A sum of squares for free fermions on two tetrahedra that share an edge

The c are fermion operators, and n = c†c. There are N particles. Enclose the lowest eigenvalue E₀ of
  (a) H = −(c†₁c₂ + c†₁c₃ + c†₁c₄ + c†₂c₃ + c†₂c₄ + c†₃c₄ + c†₃c₅ + c†₃c₆ + c†₄c₅ + c†₄c₆ + c†₅c₆ + h.c.); N = 4
  (b) H = −3n₃ − 3n₄ − (c†₁c₂ + 2c†₁c₃ + 2c†₁c₄ + 2c†₂c₃ + 2c†₂c₄ + c†₃c₄ + 2c†₃c₅ + 2c†₃c₆ + 2c†₄c₅ + 2c†₄c₆ + c†₅c₆ + h.c.); N = 2

Bounds are rounded outwards (lower ones down, upper ones up). Unless stated otherwise, percentages come from the rounded numbers as printed.

(a) The aim is to write the energy as a constant plus squares A†A, whose means cannot be negative. H is unchanged by complex conjugation and the site permutations (1 5 2 6), (1 2) and (3 4). Average the ground state over the group that these generate, and write ≃ between operators that then have equal means. Then H ≃ −4c†₁c₂ − 16c†₁c₃ − 2c†₃c₄. Take
  A₁ = 2c₁ + 3c₂ − 4c₃ − 3c₄ + 2c₅ + 3c₆
    A₁†A₁ = 4n₁ + 9n₂ + 16n₃ + 9n₄ + 4n₅ + 9n₆ + (6c†₁c₂ − 8c†₁c₃ − 6c†₁c₄ + 4c†₁c₅ + 6c†₁c₆ − 12c†₂c₃ − 9c†₂c₄ + 6c†₂c₅ + 9c†₂c₆ + 12c†₃c₄ − 8c†₃c₅ − 12c†₃c₆ − 6c†₄c₅ − 9c†₄c₆ + 6c†₅c₆ + h.c.) ≃ 26n₁ + 25n₃ + 24c†₁c₂ − 140c†₁c₃ + 50c†₁c₅ + 24c†₃c₄
  A₂ = 12c†₁ + 11c†₂ + 8c†₃ + 9c†₄ + c†₅
    A₂†A₂ = 411 − 144n₁ − 121n₂ − 64n₃ − 81n₄ − n₅ − (132c†₁c₂ + 96c†₁c₃ + 108c†₁c₄ + 12c†₁c₅ + 88c†₂c₃ + 99c†₂c₄ + 11c†₂c₅ + 72c†₃c₄ + 8c†₃c₅ + 9c†₄c₅ + h.c.) ≃ 411 − 266n₁ − 145n₃ − 264c†₁c₂ − 816c†₁c₃ − 46c†₁c₅ − 144c†₃c₄
  (Σn − 4) ≃ −4 + 4n₁ + 2n₃, whose mean is 0
Let W = A₁†A₁ + A₂†A₂ + 60(Σn − 4), and compare it with the energy term by term:
operator | coefficient in W | in 60H
c†₁c₂ | 24 − 264 = −240 | −240
c†₁c₃ | −140 − 816 = −956 | −960
c†₃c₄ | 24 − 144 = −120 | −120
n₁ | 26 − 266 + 60·4 = 0 | 0
c†₁c₅ | 50 − 46 = 4 | 0
n₃ | 25 − 145 + 60·2 = 0 | 0
1 | 411 + 60·(−4) = 171 | 0
So 60H ≃ W − 171 − 4c†₁c₃ − 4c†₁c₅. As ⟨W⟩ ≥ 0 and products of n's have means in [0, 1] and the other terms in [−½, ½], E₀ ≥ (−171 − 2 − 2)/60 = −35/12 ≥ −2.9167.

For an upper bound, take the product (unnormalized; a ket lists its sites' occupations, and its own creation operators stand in the order of those sites):
  2|110⟩ + 3|101⟩ + 2|011⟩ on sites 1, 4 and 5, with ⟨c†₁c₄⟩ = ⟨c†₄c₅⟩ = 6/17
  2|110⟩ + 3|101⟩ + 2|011⟩ on sites 2, 3 and 6, with ⟨c†₂c₃⟩ = ⟨c†₃c₆⟩ = 6/17
The blocks are created one after another. Between two of them, hopping has mean 0, and densities are independent. This gives −8·(6/17) = −48/17 from the hopping. So ⟨H⟩ = −48/17 ≤ −2.8235.

Hence −2.9167 ≤ E₀ ≤ −2.8235, a gap of 3.3% of the energy that the trial state gains by hopping (2.824). Numerically (uncertified) E₀ ≈ −2.8284, so the lower bound has 95% of the slack. Of the unrounded lower bound's slack in the ground state, in shares rounded to add up, the squares in turn hold 19%, 9%, and the leftover terms 72%.

(b) Average as before. Then H ≃ −6n₃ − 4c†₁c₂ − 32c†₁c₃ − 2c†₃c₄. Take
  A₁ = 2c₁ − 3c₃ − 3c₄ + 8c₅ − c₆
    A₁†A₁ = 4n₁ + 9n₃ + 9n₄ + 64n₅ + n₆ − (6c†₁c₃ + 6c†₁c₄ − 16c†₁c₅ + 2c†₁c₆ − 9c†₃c₄ + 24c†₃c₅ − 3c†₃c₆ + 24c†₄c₅ − 3c†₄c₆ + 8c†₅c₆ + h.c.) ≃ 69n₁ + 18n₃ − 16c†₁c₂ − 108c†₁c₃ + 28c†₁c₅ + 18c†₃c₄
  A₂ = 5c†₁ + 4c†₂ + 9c†₃ + 9c†₄ + 4c†₅ + 4c†₆
    A₂†A₂ = 235 − 25n₁ − 16n₂ − 81n₃ − 81n₄ − 16n₅ − 16n₆ − (20c†₁c₂ + 45c†₁c₃ + 45c†₁c₄ + 20c†₁c₅ + 20c†₁c₆ + 36c†₂c₃ + 36c†₂c₄ + 16c†₂c₅ + 16c†₂c₆ + 81c†₃c₄ + 36c†₃c₅ + 36c†₃c₆ + 36c†₄c₅ + 36c†₄c₆ + 16c†₅c₆ + h.c.) ≃ 235 − 73n₁ − 162n₃ − 72c†₁c₂ − 612c†₁c₃ − 144c†₁c₅ − 162c†₃c₄
  (Σn − 2) ≃ −2 + 4n₁ + 2n₃, whose mean is 0
Let W = 5A₁†A₁ + A₂†A₂ − 68(Σn − 2):
operator | in W | in 36H
c†₁c₂ | 5·(−16) − 72 = −152 | −144
c†₁c₃ | 5·(−108) − 612 = −1152 | −1152
c†₃c₄ | 5·18 − 162 = −72 | −72
n₃ | 5·18 − 162 − 68·2 = −208 | −216
n₁ | 5·69 − 73 − 68·4 = 0 | 0
c†₁c₅ | 5·28 − 144 = −4 | 0
1 | 235 − 68·(−2) = 371 | 0
So 36H ≃ W − 371 − 8n₃ + 8c†₁c₂ + 4c†₁c₅. Thus E₀ ≥ (−371 − 8 − 4 − 2)/36 = −385/36 ≥ −10.6945.

For an upper bound, take the state:
  2|101000⟩ − 2|100100⟩ + 2|011000⟩ − 2|010100⟩ − 7|001100⟩ − 2|001010⟩ − 2|001001⟩ + 2|000110⟩ + 2|000101⟩ on sites 1, 2, 3, 4, 5 and 6, with ⟨c†₁c₂⟩ = ⟨c†₅c₆⟩ = 8/81, ⟨c†₁c₃⟩ = ⟨c†₁c₄⟩ = ⟨c†₂c₃⟩ = ⟨c†₂c₄⟩ = ⟨c†₃c₅⟩ = ⟨c†₃c₆⟩ = ⟨c†₄c₅⟩ = ⟨c†₄c₆⟩ = 14/81, ⟨c†₃c₄⟩ = −16/81, ⟨n₃⟩ = ⟨n₄⟩ = 65/81
This gives −4·(8/81) − 32·(14/81) − 2·(−16/81) = −448/81 from the hopping and −6·(65/81) = −130/27 from the site terms. So ⟨H⟩ = −838/81 ≤ −10.3456.

Hence −10.6945 ≤ E₀ ≤ −10.3456, a gap of 6.3% of the energy that the trial state gains by hopping (5.531). Numerically E₀ ≈ −10.3523, so the lower bound has 98% of the slack. The squares hold 15%, 15%, and the leftover terms 70%.